Ground-state bootstrap of a circuit of five Josephson junctions on four islands

Superconducting islands 1, 2, 3 and 4 and the ground, 0, are joined by the junctions 1–2 (area 2), 1–4, 2–0, 2–4 and 3–4. A junction of the default area, 1, has capacitance C and Josephson energy 15, in units of e²/2C. A further capacitance C joins each of 1–0, 2–0, 3–0 and 4–0. H = 4nᵀc⁻¹n + V, where c is the capacitance matrix in units of C, nⱼ = −i ∂/∂φⱼ counts Cooper pairs, with no cut-off, and
  V = −15 cos φ₂ − 15 cos(φ₁ − φ₄) − 30 cos(φ₁ − φ₂) − 15 cos(φ₂ − φ₄) − 15 cos(φ₃ − φ₄).
Bound the ground energy E₀ on both sides.

Bounds, including derived ones, are rounded outwards (lower ones down, upper ones up). Gaps and growth factors come from the printed numbers.

Here c = [4, −2, 0, −1; −2, 5, 0, −1; 0, 0, 2, −1; −1, −1, −1, 4], so the charging energy is (66n₁² + 64n₁n₂ + 28n₁n₃ + 56n₁n₄ + 52n₂² + 24n₂n₃ + 48n₂n₄ + 102n₃² + 64n₃n₄ + 64n₄²)/43. The ground state is invariant under (φ₁, φ₂, φ₃, φ₄) → (−φ₁, −φ₂, −φ₃, −φ₄). For an angle θ, write i[H, θ] = 2κm with [θ, m] = i, and V′ = i[m, V]. The stationarity of m sin tθ is the recursion 2κt⟨m cos tθ m⟩ = ⟨V′ sin tθ⟩ − ½κt³⟨cos tθ⟩. For instance, at t = 1:
  θ = φ₁ − φ₄: κ = 74/43, m = (19n₁ + 4n₂ − 9n₃ − 18n₄)/37, V′ = (60 sin φ₂ + 555 sin(φ₁ − φ₄) + 450 sin(φ₁ − φ₂) + 330 sin(φ₂ − φ₄) + 135 sin(φ₃ − φ₄))/37
    ⟨m cos θ m⟩ = (23865 − 2738⟨cos(φ₁ − φ₄)⟩ + 5805⟨cos(φ₁ − φ₃)⟩ + 14190⟨cos(φ₁ − φ₂)⟩ + 19350⟨cos(φ₂ − φ₄)⟩ − 2580⟨cos(φ₁ + φ₂ − φ₄)⟩ + 2580⟨cos(φ₁ − φ₂ − φ₄)⟩ − 23865⟨cos(2φ₁ − 2φ₄)⟩ − 19350⟨cos(2φ₁ − φ₂ − φ₄)⟩ − 14190⟨cos(φ₁ + φ₂ − 2φ₄)⟩ − 5805⟨cos(φ₁ + φ₃ − 2φ₄)⟩)/10952
  θ = φ₁ − φ₂: κ = 54/43, m = (17n₁ − 10n₂ + n₃ + 2n₄)/27, V′ = (−50 sin φ₂ + 75 sin(φ₁ − φ₄) + 270 sin(φ₁ − φ₂) − 60 sin(φ₂ − φ₄) − 5 sin(φ₃ − φ₄))/9
    ⟨m cos θ m⟩ = (11610 + 2150⟨cos φ₁⟩ + 2580⟨cos(φ₁ − φ₄)⟩ − 486⟨cos(φ₁ − φ₂)⟩ + 3225⟨cos(φ₂ − φ₄)⟩ − 2150⟨cos(φ₁ − 2φ₂)⟩ − 3225⟨cos(2φ₁ − φ₂ − φ₄)⟩ − 11610⟨cos(2φ₁ − 2φ₂)⟩ + 215⟨cos(φ₁ − φ₂ + φ₃ − φ₄)⟩ − 215⟨cos(φ₁ − φ₂ − φ₃ + φ₄)⟩ − 2580⟨cos(φ₁ − 2φ₂ + φ₄)⟩)/1944

For a real periodic F, H is the local energy ε = (H exp F)/exp F plus a positive form in the operators ∂ⱼ − ∂ⱼF. Take
  F = 1.9 cos φ₂ + 1.4 cos(φ₁ − φ₄) + 2.6 cos(φ₁ − φ₂) + 1.3 cos(φ₂ − φ₄) + 1.6 cos(φ₃ − φ₄)
  ∂₁F = −1.4 sin(φ₁ − φ₄) − 2.6 sin(φ₁ − φ₂)
  ∂₂F = −1.9 sin φ₂ + 2.6 sin(φ₁ − φ₂) − 1.3 sin(φ₂ − φ₄)
  ∂₃F = −1.6 sin(φ₃ − φ₄)
  ∂₄F = 1.4 sin(φ₁ − φ₄) + 1.3 sin(φ₂ − φ₄) + 1.6 sin(φ₃ − φ₄)
  ε = (−26846 − 4940 cos φ₁ − 27310 cos φ₂ − 3458 cos φ₄ − 31126 cos(φ₁ − φ₄) − 2016 cos(φ₁ − φ₃) − 61484 cos(φ₁ − φ₂) + 4693 cos 2φ₂ − 33290 cos(φ₂ − φ₄) − 2080 cos(φ₂ − φ₃) − 24090 cos(φ₃ − φ₄) + 1064 cos(φ₁ + φ₂ − φ₄) − 1064 cos(φ₁ − φ₂ − φ₄) + 4940 cos(φ₁ − 2φ₂) + 3458 cos(2φ₂ − φ₄) − 1824 cos(φ₂ + φ₃ − φ₄) + 1824 cos(φ₂ − φ₃ + φ₄) + 3626 cos(2φ₁ − 2φ₄) + 5460 cos(2φ₁ − φ₂ − φ₄) + 9126 cos(2φ₁ − 2φ₂) + 4004 cos(φ₁ + φ₂ − 2φ₄) + 2016 cos(φ₁ + φ₃ − 2φ₄) − 416 cos(φ₁ − φ₂ + φ₃ − φ₄) + 416 cos(φ₁ − φ₂ − φ₃ + φ₄) + 4056 cos(φ₁ − 2φ₂ + φ₄) + 2873 cos(2φ₂ − 2φ₄) + 2080 cos(φ₂ + φ₃ − 2φ₄) + 6528 cos(2φ₃ − 2φ₄))/2150
A sum of squares proves ε ≥ −76.6, so E₀ ≥ −76.6.

At level L, an operator O combines products of up to L of V's exponentials, and of up to L − 1 with one nⱼ. Every state has ⟨O†O⟩ ≥ 0, and the ground state is stationary and has ⟨O†[H, O]⟩ ≥ 0 too. The least and greatest ⟨H⟩ that they allow bound E₀, by exactly checked semidefinite duals. The gap is from the lower bound to the best trial energy, relative to the zero-point energy, E₀ − min V ≈ 15.8.

L | operators | lower, from ⟨O†O⟩ alone | lower | upper | gap | seconds
1 | 15 | −74.95 | −74.88 | none | 0.040 | 0.1
2 | 99 | −74.261 | −74.2500 | −72.8 | 2.0×10⁻⁴ | 120

Trial states give E₀ ≤ −68.8 (a product state) and E₀ ≤ −74.2469 (all |nⱼ| ≤ 12). With constraints left out at level 2:

restriction | lower | distance from the best trial energy grows by
only multiples of one term's angle | −74.2505 | ×1.2
no new operator uses φ₁ − φ₂ | −74.2510 | ×1.3
no new operator uses φ₃ − φ₄ | −74.48 | ×75

The constraints bound other means too. The last two columns are uncertified.

mean of | certified at level 2, with ⟨H⟩ ≤ the trial energy | an optimum of ⟨O†O⟩ ≥ 0 at level 1 | product state
cos(φ₁ − φ₂) | [0.93585, 0.93594] | 0.94 | 0.88
cos(φ₁ − φ₄) | [0.90821, 0.90836] | 0.91 | 0.87

With a flux phase of π on junction 2–4 instead, level 2 and a trial state put E₀ in [−51.131, −51.088], higher by at least 23.1. The harmonic approximation min V + ½Σω, with min V ≈ −90 and ω ≈ 4.36, 8.05, 9.81, 10.09, gives −73.845, which is provably too high.